Three Coulomb attractions of strengths 2, 1 and 3 between masses 1, 2 and ∞

In the 3D continuum (ħ = 1), three particles with masses 1, 2 and ∞ have
H = p₁²/2 + p₂²/4 − 2/r₁₂ − 1/r₁₃ − 3/r₂₃.
E is the bottom of the spectrum, with particle 3 fixed.

Final and intermediate bounds are rounded outwards (lower ones down, upper ones up), with their coefficients rounded in the safe direction. Gaps come from the printed bounds.

1. Pairs. If the momentum k is conjugate to a separation r, then ak² − g/r is a hydrogen atom, so at least −g²/(4a). A sum of such terms is at least the sum of their minima. If each particle splits its kinetic energy equally among its pairs, they get a = 3/8, 1/4, 1/8, and E ≥ −(4/(3/8) + 1/(1/4) + 9/(1/8))/4 = −65/3 ≥ −21.67.

2. Better shares. Each of these momenta is conjugate to its pair's separation, and is squared using p₃ as a name for −p₁ − p₂:
k₁₂ = 7p₁/8 − p₂/8, k₁₂² = 7p₁²/8 + p₂²/8 − 7p₃²/64
k₁₃ = p₁, k₁₃² = p₁²
k₂₃ = 0.82p₂ − 0.18p₃, k₂₃² = −0.1476p₁² + 0.82p₂² + 0.18p₃²
The kinetic energy is at least 0.402k₁₂² + 0.184k₁₃² + 0.243k₂₃², term by term:
p₁²: (7/8)·0.402 + 0.184 − 0.1476·0.243 ≤ 1/2
p₂²: (1/8)·0.402 + 0.82·0.243 ≤ 1/4
p₃²: −(7/64)·0.402 + 0.18·0.243 ≤ 0
So E ≥ −(4/0.402 + 1/0.184 + 9/0.243)/4 ≥ −13.11.

3. Local energy. The positive ψ = exp(−4r₁₂/3 − r₁₃ − 6r₂₃) cancels every 1/r, and by Barta's inequality E is at least the least value of
Hψ/ψ = −4/3 − 1/2 − 9 − (4/3)·cos θ₁ − 4·cos θ₂,
where θᵢ is the triangle's angle at i. The cosine terms are largest on a line with particle 3 in the middle, where they give 4 + 4/3 = 16/3. So E ≥ −16.17.

4. A trial state. Any state's mean energy bounds E from above. Put r₁₂ = x + y, r₁₃ = x + z, r₂₃ = y + z, with volume r₁₂r₁₃r₂₃ dx dy dz. For the weight exp(−αx − βy − γz), let Π = αβγ. In units of 1/Π³, the overlap (the integral of 1) is 2(α + β + γ)(αβ + αγ + βγ) − 4Π, and the integral of 1/r₁₂ is 2α²β² + (α + β + γ)Π. By parts, ψ = e^(−F) has ⟨p²⟩ = ⟨∇²F⟩/2. Take ψ = exp(−r₁₂/2 − 3r₁₃/2 − 9r₂₃/2).
ψ² has (α, β, γ) = (4, 10, 12), Π = 480 and overlap 2·26·208 − 4·480 = 8896. 1/r₁₂ gives 2·40² + 12480 = 15680, 1/r₁₃ gives 2·48² + 12480 = 17088 and 1/r₂₃ gives 2·120² + 12480 = 41280.
Then p₁² gives (1/2)·15680 + (3/2)·17088 = 33472 and p₂² gives (1/2)·15680 + (9/2)·41280 = 193600. The kinetic energy is (1/2)·33472 + (1/4)·193600 = 65136 and the net attraction is 2·15680 + 17088 + 3·41280 = 172288.
Multiplying the exponents by λ gives ⟨H⟩ ≤ 7.3220λ² − 19.366λ. At λ ≈ 1.322, E ≤ −19.366²/(4·7.3220) ≤ −12.80.

Result: −13.11 ≤ E ≤ −12.80. Relative to the trial state's total binding, 12.80, the gaps are 69.3% (equal shares), 2.4% (tuned shares) and 26.3% (local energy). A large basis gives −12.86 (uncertified), 0.25 above the lower bound and 0.06 below the upper.

Since ⟨k²⟩ ≥ ⟨1/r⟩², step 2 also shows that the true ground state has Σ a(⟨1/r⟩ − g/(2a))² ≤ 13.11 − 12.80 = 0.31. Hence
⟨1/r₁₂⟩ lies within √(0.31/0.402) of 2/(2·0.402), so between 1.60 and 3.37; the trial state has 2.33.
⟨1/r₁₃⟩ lies within √(0.31/0.184) of 1/(2·0.184), so between 1.41 and 4.02; the trial state has 2.54.
⟨1/r₂₃⟩ lies within √(0.31/0.243) of 3/(2·0.243), so between 5.04 and 7.31; the trial state has 6.13.

Second case. Three particles with masses 1, 2 and ∞ have
H = p₁²/2 + p₂²/4 − 2/r₁₂ − 1/r₁₃ − 6/r₂₃.

1. Pairs. If each particle splits its kinetic energy equally among its pairs, they get a = 3/8, 1/4, 1/8, and E ≥ −(4/(3/8) + 1/(1/4) + 36/(1/8))/4 = −227/3 ≥ −75.67.

2. Better shares. Each of these momenta is conjugate to its pair's separation, and is squared using p₃ as a name for −p₁ − p₂:
k₁₂ = 0.95p₁ − p₂/20, k₁₂² = 0.95p₁² + p₂²/20 − 0.0475p₃²
k₁₃ = p₁, k₁₃² = p₁²
k₂₃ = 0.93p₂ − 0.07p₃, k₂₃² = −0.0651p₁² + 0.93p₂² + 0.07p₃²
The kinetic energy is at least 0.367k₁₂² + 0.167k₁₃² + 0.249k₂₃², term by term:
p₁²: 0.95·0.367 + 0.167 − 0.0651·0.249 ≤ 1/2
p₂²: 0.05·0.367 + 0.93·0.249 ≤ 1/4
p₃²: −0.0475·0.367 + 0.07·0.249 ≤ 0
So E ≥ −(4/0.367 + 1/0.167 + 36/0.249)/4 ≥ −40.37.

3. Local energy. The positive ψ = exp(−4r₁₂/3 − r₁₃ − 12r₂₃) cancels every 1/r, and by Barta's inequality E is at least the least value of
Hψ/ψ = −4/3 − 1/2 − 36 − (4/3)·cos θ₁ − 8·cos θ₂,
where θᵢ is the triangle's angle at i. The cosine terms are largest on a line with particle 3 in the middle, where they give 8 + 4/3 = 28/3. So E ≥ −47.17.

4. A trial state. Take ψ = exp(−r₁₂/2 − 3r₁₃/2 − 17r₂₃/2).
ψ² has (α, β, γ) = (4, 18, 20), Π = 1440 and overlap 2·42·512 − 4·1440 = 37248. 1/r₁₂ gives 2·72² + 60480 = 70848, 1/r₁₃ gives 2·80² + 60480 = 73280 and 1/r₂₃ gives 2·360² + 60480 = 319680.
Then p₁² gives (1/2)·70848 + (3/2)·73280 = 145344 and p₂² gives (1/2)·70848 + (17/2)·319680 = 2752704. The kinetic energy is (1/2)·145344 + (1/4)·2752704 = 760848 and the net attraction is 2·70848 + 73280 + 6·319680 = 2133056.
Multiplying the exponents by λ gives ⟨H⟩ ≤ 20.427λ² − 57.266λ. At λ ≈ 1.402, E ≤ −57.266²/(4·20.427) ≤ −40.13.

Result: −40.37 ≤ E ≤ −40.13. Relative to the trial state's total binding, 40.13, the gaps are 88.6% (equal shares), 0.60% (tuned shares) and 17.5% (local energy). A large basis gives −40.20 (uncertified).

Since ⟨k²⟩ ≥ ⟨1/r⟩², step 2 also shows that the true ground state has Σ a(⟨1/r⟩ − g/(2a))² ≤ 40.37 − 40.13 = 0.24. Hence
⟨1/r₁₂⟩ lies within √(0.24/0.367) of 2/(2·0.367), so between 1.91 and 3.54; the trial state has 2.67.
⟨1/r₁₃⟩ lies within √(0.24/0.167) of 1/(2·0.167), so between 1.79 and 4.20; the trial state has 2.76.
⟨1/r₂₃⟩ lies within √(0.24/0.249) of 6/(2·0.249), so between 11.0 and 13.1; the trial state has 12.0.

Third case. Three particles with masses 1, 2 and ∞ have
H = p₁²/2 + p₂²/4 − 2/r₁₂ − 3/r₁₃ − 2/r₂₃.

1. Pairs. If each particle splits its kinetic energy equally among its pairs, they get a = 3/8, 1/4, 1/8, and E ≥ −(4/(3/8) + 9/(1/4) + 4/(1/8))/4 = −59/3 ≥ −19.67.

2. Better shares. Each of these momenta is conjugate to its pair's separation, and is squared using p₃ as a name for −p₁ − p₂:
k₁₂ = 5p₁/8 − 3p₂/8, k₁₂² = 5p₁²/8 + 3p₂²/8 − 15p₃²/64
k₁₃ = 0.9p₁ − p₃/10, k₁₃² = 0.9p₁² − 0.09p₂² + p₃²/10
k₂₃ = 5p₂/6 − p₃/6, k₂₃² = −5p₁²/36 + 5p₂²/6 + p₃²/6
The kinetic energy is at least 0.305k₁₂² + 0.375k₁₃² + 0.203k₂₃², term by term:
p₁²: (5/8)·0.305 + 0.9·0.375 − (5/36)·0.203 ≤ 1/2
p₂²: (3/8)·0.305 − 0.09·0.375 + (5/6)·0.203 ≤ 1/4
p₃²: −(15/64)·0.305 + 0.1·0.375 + (1/6)·0.203 ≤ 0
So E ≥ −(4/0.305 + 9/0.375 + 4/0.203)/4 ≥ −14.21.

3. Local energy. The positive ψ = exp(−4r₁₂/3 − 3r₁₃ − 4r₂₃) cancels every 1/r, and by Barta's inequality E is at least the least value of
Hψ/ψ = −4/3 − 9/2 − 4 − 4·cos θ₁ − (8/3)·cos θ₂,
where θᵢ is the triangle's angle at i. The cosine terms are largest on a line with particle 3 in the middle, where they give 4 + 8/3 = 20/3. So E ≥ −16.5.

4. A trial state. Take ψ = exp(−r₁₂ − 7r₁₃/2 − 5r₂₃).
ψ² has (α, β, γ) = (9, 12, 17), Π = 1836 and overlap 2·38·465 − 4·1836 = 27996. 1/r₁₂ gives 2·108² + 69768 = 93096, 1/r₁₃ gives 2·153² + 69768 = 116586 and 1/r₂₃ gives 2·204² + 69768 = 153000.
Then p₁² gives 93096 + (7/2)·116586 = 501147 and p₂² gives 93096 + 5·153000 = 858096. The kinetic energy is (1/2)·501147 + (1/4)·858096 = 930195/2 and the net attraction is 2·93096 + 3·116586 + 2·153000 = 841950.
Multiplying the exponents by λ gives ⟨H⟩ ≤ 16.613λ² − 30.073λ. At λ ≈ 0.9051, E ≤ −30.073²/(4·16.613) ≤ −13.60.

Result: −14.21 ≤ E ≤ −13.60. Relative to the trial state's total binding, 13.60, the gaps are 44.6% (equal shares), 4.5% (tuned shares) and 21.3% (local energy). A large basis gives −13.66 (uncertified).

Since ⟨k²⟩ ≥ ⟨1/r⟩², step 2 also shows that the true ground state has Σ a(⟨1/r⟩ − g/(2a))² ≤ 14.21 − 13.60 = 0.61. Hence
⟨1/r₁₂⟩ lies within √(0.61/0.305) of 2/(2·0.305), so between 1.86 and 4.70; the trial state has 3.01.
⟨1/r₁₃⟩ lies within √(0.61/0.375) of 3/(2·0.375), so between 2.72 and 5.28; the trial state has 3.77.
⟨1/r₂₃⟩ lies within √(0.61/0.203) of 2/(2·0.203), so between 3.19 and 6.66; the trial state has 4.95.